Sums of squares for the gap of a 5-state chain with a matrix-product ground state

On an infinite chain with the states |0⟩, |1⟩, |2⟩, |3⟩, |4⟩, Ω has amplitudes ⋯A(s₁)A(s₂)⋯, where
A(0) = [[1,−1,0], [−1,−1,0], [0,0,−1]]
A(1) = [[1,0,0], [1,−1,0], [0,0,−1]]
A(2) = [[0,0,1], [0,0,−1], [1,1,0]]
A(3) = [[0,0,1], [0,0,1], [1,−1,0]]
A(4) = [[1,1,0], [−1,0,0], [0,0,−1]]
In H = Σhᵢ, each h projects 2 adjacent sites on the kernel of their density matrix in Ω. Bound the bulk gap Δ.

All bounds are rounded outwards (lower ones down, upper ones up). The factor after “at least” comes from the printed bounds, and is rounded down.

The entries of A(s₁)A(s₂) give the 2-site states that occur in Ω:
(1,1): 2|00⟩ + 2|04⟩ + |10⟩ + |11⟩ + |14⟩ + |22⟩ + |23⟩ + |32⟩ + |33⟩ + 2|41⟩
(1,2): |01⟩ + |04⟩ − |10⟩ + |14⟩ + |22⟩ − |23⟩ + |32⟩ − |33⟩ − 2|40⟩ − |41⟩ + |44⟩
(1,3): 2|02⟩ + |12⟩ + |13⟩ − |20⟩ − |21⟩ − |24⟩ − |30⟩ − |31⟩ − |34⟩ + 2|43⟩
(2,1): −2|01⟩ + 2|10⟩ + 2|14⟩ − |22⟩ − |23⟩ + |32⟩ + |33⟩ − |40⟩ − |41⟩ − |44⟩
(2,2): 2|00⟩ + |01⟩ − |04⟩ + |11⟩ + |14⟩ − |22⟩ + |23⟩ + |32⟩ − |33⟩ + |40⟩ − |44⟩
(2,3): −2|03⟩ + 2|12⟩ + |20⟩ + |21⟩ + |24⟩ − |30⟩ − |31⟩ − |34⟩ − |42⟩ − |43⟩
(3,1): −|02⟩ − |03⟩ − |12⟩ − |13⟩ + 2|21⟩ + 2|30⟩ + 2|34⟩ − |42⟩ − |43⟩
(3,2): −|02⟩ + |03⟩ − |12⟩ + |13⟩ − 2|20⟩ − |21⟩ + |24⟩ + |31⟩ + |34⟩ − |42⟩ + |43⟩
(3,3): |00⟩ + |01⟩ + |04⟩ + |10⟩ + |11⟩ + |14⟩ + 2|23⟩ + 2|32⟩ + |40⟩ + |41⟩ + |44⟩
They span 9 of 25 dimensions. Products of length 2 span all 3×3 matrices and 3 sites have exactly 9 zero-energy states. So on any longer stretch those differ only by their end indices, and Ω is the infinite chain's only one. The range of h, split into the parts P that it does not mix, is the orthogonal complement, spanned by these vectors:
P₁: |10⟩ + |22⟩ − |23⟩ − |33⟩ + |40⟩; |10⟩ + |23⟩ − |32⟩ − |33⟩ − |40⟩; |00⟩ − |04⟩ + |10⟩ − |14⟩ − |40⟩ + |44⟩; |01⟩ − |04⟩ + |10⟩ − |11⟩ − |40⟩ + |41⟩; |01⟩ + |04⟩ + |10⟩ − |14⟩ − |41⟩ − |44⟩; |11⟩ + |14⟩ − |23⟩ − |32⟩ + |40⟩ + |44⟩; |00⟩ + |04⟩ − 2|11⟩ + |40⟩ − |41⟩; |01⟩ − |04⟩ + |11⟩ + |22⟩ + 2|33⟩ − |41⟩
P₂: |02⟩ + |03⟩ + |21⟩ + |24⟩; |12⟩ − |13⟩ − |21⟩ + |34⟩; |21⟩ + |24⟩ + |42⟩ + |43⟩; |12⟩ − |20⟩ + |21⟩ + |31⟩ + |42⟩; |13⟩ + |20⟩ − |24⟩ + |31⟩ − |42⟩; |13⟩ + |21⟩ − |30⟩ + |34⟩ + |42⟩; |13⟩ + |24⟩ + |30⟩ − |31⟩ + |42⟩; |02⟩ − |03⟩ − |13⟩ − |20⟩ + |24⟩ + |31⟩ + |42⟩

The transfer map E(X) = ΣA(s)XA(s)ᵀ is [[3,0,0,2,2], [−1,−2,0,1,0], [−1,0,−2,1,0], [3,0,0,2,2], [2,0,0,2,3]] on X₁₁,X₁₂,X₂₁,X₂₂,X₃₃ and [[−3,0,2,0], [1,2,0,−2], [2,0,−3,0], [0,−2,1,2]] on X₁₃,X₂₃,X₃₁,X₃₂. From (x + 5)(x + 2)²(x + 1)x²(x − 1)(x − 4)(x − 7) = 0 its top eigenvalue is λ = 7, with left eigenvector L = diag(8, 6, 7) and right R = diag(1, 1, 1). The next in modulus is −5, so the correlation length is 2.97.

One site has density matrix [[35,15,0,0,13], [15,27,0,0,9], [0,0,28,2,0], [0,0,2,28,0], [13,9,0,0,29]]/147. A single mode Σₓe^(ikx)(Oₓ − ⟨O⟩)Ω is orthogonal to Ω, so Δ is at most its energy f/S, where f and S are the Fourier sums over all x of ⟨O₀†HOₓ⟩ and of the connected Cₓ = ⟨O₀†Oₓ⟩. Cₓ and S come from unrounded values. The 9 best distinct bounds from the |s⟩⟨t|, with k the best multiple of π/2 or π/3 for each O:
O | ⟨O⟩ | C₀, C₁, C₂ | f | k | S | Δ ≤
|0⟩⟨1| | 5/49 | 416/2401, −250/7203, 76/7203 | 0.197 − 0.0152 cos k | π | 0.272 | 0.781
|0⟩⟨2| | 0 | 4/21, −2/1029, 88/7203 | 0.21695 + 0.0044870 cos k | π | 0.25173 | 0.845
|0⟩⟨3| | 0 | 4/21, −2/1029, 20/1029 | 0.2068 − 0.01223 cos k | π | 0.2865 | 0.765
|0⟩⟨4| | 13/147 | 0.189, −0.0224, 0.00509 | 0.2226 − 0.01289 cos k | π | 0.2481 | 0.950
|1⟩⟨3| | 0 | 4/21, −1/1029, 4/147 | 0.2377 − 0.004794 cos k | π | 0.3163 | 0.767
|2⟩⟨4| | 0 | 29/147, −13/1029, 64/2401 | 0.2358 + 0.01472 cos k | π | 0.3713 | 0.596
|3⟩⟨0| | 0 | 5/21, −2/1029, 20/1029 | 0.302 − 0.000668 cos k | π | 0.334 | 0.907
|3⟩⟨1| | 0 | 9/49, −1/1029, 4/147 | 0.2177 − 0.0007593 cos k | π | 0.3095 | 0.706
|4⟩⟨2| | 0 | 4/21, −13/1029, 64/2401 | 0.2142 + 0.01831 cos k | π | 0.3645 | 0.538
Optimizing a plane wave of one tensor B that replaces the A's on 1, 2, 3 sites (36, 180, 900 parameters, 7 s) gives Δ ≤ 0.0312, 0.0247, 0.0236 at k = π.

Lower bounds. Let εₘ be the least nonzero level of m consecutive terms with open ends. Terms more than 1 apart commute, so their products are ≥ 0, and ‖h‖ ≤ 1. Squaring the block and adding its translates, as Knabe did, then gives Δ ≥ (mεₘ − 1)/(m − 1), which no length below makes positive. More flexibly, a semidefinite program makes Σᵢⱼhᵢhⱼ/(m − |i − j|) − γΣhᵢ/m + Y⊗1 − 1⊗Y ≥ 0 on the block, where Y acts on the excited states of m − 1 terms, within each class of strings that they connect. Over all translates Y cancels and only distant products are missing, so H² ≥ γH and Δ ≥ γ.
m | largest matrix | εₘ ≥ | unknowns in Y | γ | seconds
2 | 63 | 0.0725 | 72 | fails (≈ −0.45) | 0.07
3 | 313 | 0.0638 | 3422 | fails (≈ −0.041) | 16

So Δ ≤ 0.0236, and none of these lower bounds is positive. The level ε₃ exceeds Δ by a factor of at least 2.7. A ring of 6 sites has gap 0.0270 (uncertified), but these bounds are for the infinite chain.